A static Holstein distortion of the t–J model on a chain with four-rings, pentagons and four sites per cell at n = 1/2

Spin-½ electrons move on an infinite one-dimensional lattice with sites A, B, C and D in each cell, and the operators c are projected so that no site is doubly occupied. Each cell's bonds, with the far end's cell offset in brackets, are of four types:
  α: A–D
  β: B–C
  γ: B–D, A–B(1)
  δ: B–C(1), C–B(1)
Coordination numbers are 2 for A and D, 5 for B, and 3 for C.

  H = Σ_bonds [−t T_ij + J(S_i·S_j − (1/4) n_i n_j)],

with T_ij = Σ_σ (c†_iσ c_jσ + h.c.), n_i = n_i↑ + n_i↓ and S_i the spin at i. Here t = −1 and J = 0.2. There are n = 1/2 electrons per site, or 2 per cell, and e is the ground-state energy per site. A static distortion adds u n_i to H on A, and subtracts it on D, at an elastic cost Ku² per site, with |u| ≤ 4. For which K does the minimum of Φ = e(u) + Ku² provably lie at u ≠ 0, and where?

Bounds on e, Φ and |u| are rounded outwards (lower ones down, upper ones up), and the limits on K down. Gaps come from the printed numbers.

Lower bounds come from Anderson's argument. In a symmetry-averaged state equivalent terms have equal means, so one cell of H − μ Σ n_i has the same mean as any cluster operator h with the same total coefficient for each type of term. That mean is at least the lowest level of h over all particle numbers, or the sum of these if several clusters share h. The equivalent sites are A ~ D. At u ≠ 0 only the symmetries that keep the distortion count, so some types split. The coefficients are optimized on the sites A0 B0 C0 D0 B1 (I) and A0 B0 D0 B1 C1 (II), and then on A0 B0 C0 D0 A1 B1 C1 D1 B2, there with T_ij and S_i·S_j allowed on further pairs, in 2 s a point. Sites are named by position, so B1 is site B of cell 1. Upper bounds are from matrix-product states of bond dimension up to 56. The gap between the two is given relative to the energy 0.784 that the undistorted trial state gains over uncorrelated sites, filled at random. At u = 0 these have energy −0.019.

At u = 0, with sites numbered from 1 as listed, the coefficients on five sites, at μ = −0.12, round to
  h on I = 0.54 T_14 + 0.54 T_23 + 0.82 T_15 + 0.26 T_24 + 1.08 T_35 + 0.1 S_1·S_4 + 0.11 S_2·S_3 + 0.09 S_1·S_5 + 0.13 S_2·S_4 + 0.22 S_3·S_5 − 0.02 n_1 n_4 − 0.03 n_2 n_3 − 0.27 n_1 n_5 + 0.21 n_2 n_4 − 0.04 n_3 n_5 + 0.18 n_1 − 0.05 n_4 − 0.07 n_2 + 0.13 n_5 + 0.06 n_3.
  h on II = 0.46 T_13 + 0.46 T_45 + 0.22 T_14 + 0.7 T_23 + 0.92 T_25 + 0.1 S_1·S_3 + 0.09 S_4·S_5 + 0.11 S_1·S_4 + 0.07 S_2·S_3 + 0.18 S_2·S_5 − 0.03 n_1 n_3 − 0.02 n_4 n_5 + 0.18 n_1 n_4 − 0.22 n_2 n_3 − 0.06 n_2 n_5 − 0.04 n_1 + 0.15 n_3 + 0.12 n_2 − 0.06 n_4 + 0.06 n_5.
With 0, 1, 2, … electrons the lowest levels are about 0.00, −1.34, −2.025, −2.028, −1.49, −0.19 on I; 0.00, −1.14, −1.718, −1.718, −1.27, −0.17 on II. The proved minima give e ≥ [−2.0276 − 1.7181 − 0.12 × 2]/4 ≥ −0.997.

At u = 2, the coefficients on five sites, at μ = −0.27, round to
  h on I = 0.32 T_14 + 0.5 T_23 + 0.24 T_24 + 0.6 T_15 + T_35 + 0.28 S_1·S_4 − 0.03 S_2·S_3 + 0.01 S_2·S_4 − 0.6 S_1·S_5 + 0.2 S_3·S_5 + 0.31 n_1 n_4 − 0.08 n_2 n_3 + 0.13 n_2 n_4 − 0.05 n_1 n_5 − 0.05 n_3 n_5 + 0.77 n_1 − 0.72 n_4 − 0.13 n_2 + 0.1 n_5 + 0.03 n_3.
  h on II = 0.68 T_13 + 0.5 T_45 + 0.76 T_23 + 0.4 T_14 + T_25 − 0.08 S_1·S_3 + 0.23 S_4·S_5 + 0.19 S_2·S_3 + 0.8 S_1·S_4 + 0.2 S_2·S_5 − 0.36 n_1 n_3 + 0.03 n_4 n_5 − 0.18 n_2 n_3 − 0.05 n_2 n_5 + 1.5 n_1 − 1.01 n_3 + 0.15 n_2 + 0.15 n_4 + 0.24 n_5.
The levels are about 0.00, −1.15, −2.016, −2.021, −1.33, −0.13 on I; 0.00, −1.63, −2.372, −2.368, −1.57, −0.34 on II. The proved minima give e ≥ [−2.0211 − 2.3719 − 0.27 × 2]/4 ≥ −1.234. A separate certificate, not shown, has less rounded coefficients, and its own minima over all particle numbers give −1.232.

The table's other lower bounds, including all those on 9 sites, come from separate certificates that are not shown. Unless stated otherwise, what follows uses the better lower bound in each row.
u | lower bound, 5 sites | lower bound, 9 sites | upper bound | gap
0 | −0.997 | −0.889 | −0.803 | 11%
0.25 | −1.001 | −0.899 | – | –
0.5 | −1.015 | −0.913 | −0.823 | 11%
1 | −1.066 | −0.966 | −0.879 | 11%
1.5 | −1.141 | −1.043 | −0.960 | 11%
2 | −1.232 | −1.134 | −1.056 | 9.9%
2.5 | −1.334 | −1.236 | −1.161 | 9.6%
3 | −1.442 | −1.344 | −1.271 | 9.3%
4 | −1.670 | −1.571 | – | –

The lattice distorts if some trial state has Φ below the lower bound at u = 0:
  u = 0.5: −0.823 is too high
  u = 1: −0.879 is too high
  u = 1.5: (−0.889 + 0.960)/1.5² proves it for K < 0.031
  u = 2: (−0.889 + 1.056)/2² proves it for K < 0.041
  u = 2.5: (−0.889 + 1.161)/2.5² proves it for K < 0.043
  u = 3: (−0.889 + 1.271)/3² proves it for K < 0.042
So u ≠ 0 for every K < 0.043. The bound from five sites would reach K < 0.030. If the trial energy at u = 0 were exact, the limit would be 0.080.

A symmetry reverses u, and e is concave in u since H is linear in it. So between grid points e lies above the chords of the lower bounds. At K = 0.035 the best trial state has Φ ≤ −1.271 + 0.035 × 3² ≤ −0.956.
range of u | slope of the chord | Φ is at least | verdict
0 to 0.25 | −0.04 | −0.897 | excluded
0.25 to 0.5 | −0.056 | −0.905 | excluded
0.5 to 1 | −0.106 | −0.931 | excluded
1 to 1.5 | −0.154 | −0.965 | possible
1.5 to 2 | −0.182 | −0.994 | possible
2 to 2.5 | −0.204 | −1.018 | possible
2.5 to 3 | −0.216 | −1.029 | possible
3 to 4 | −0.227 | −1.032 | possible
Solving for the crossings, and rounding outwards, leaves 1.34 ≤ |u| ≤ 4.

At K = 0.024, u = 3 gives Φ ≤ −1.055, which leaves 2.16 ≤ |u| ≤ 4. At K = 0.07, u = 1 gives Φ ≤ −0.809, which leaves |u| ≤ 2.43. At K = 0.2, u = 0 gives Φ ≤ −0.803, which leaves |u| ≤ 0.87.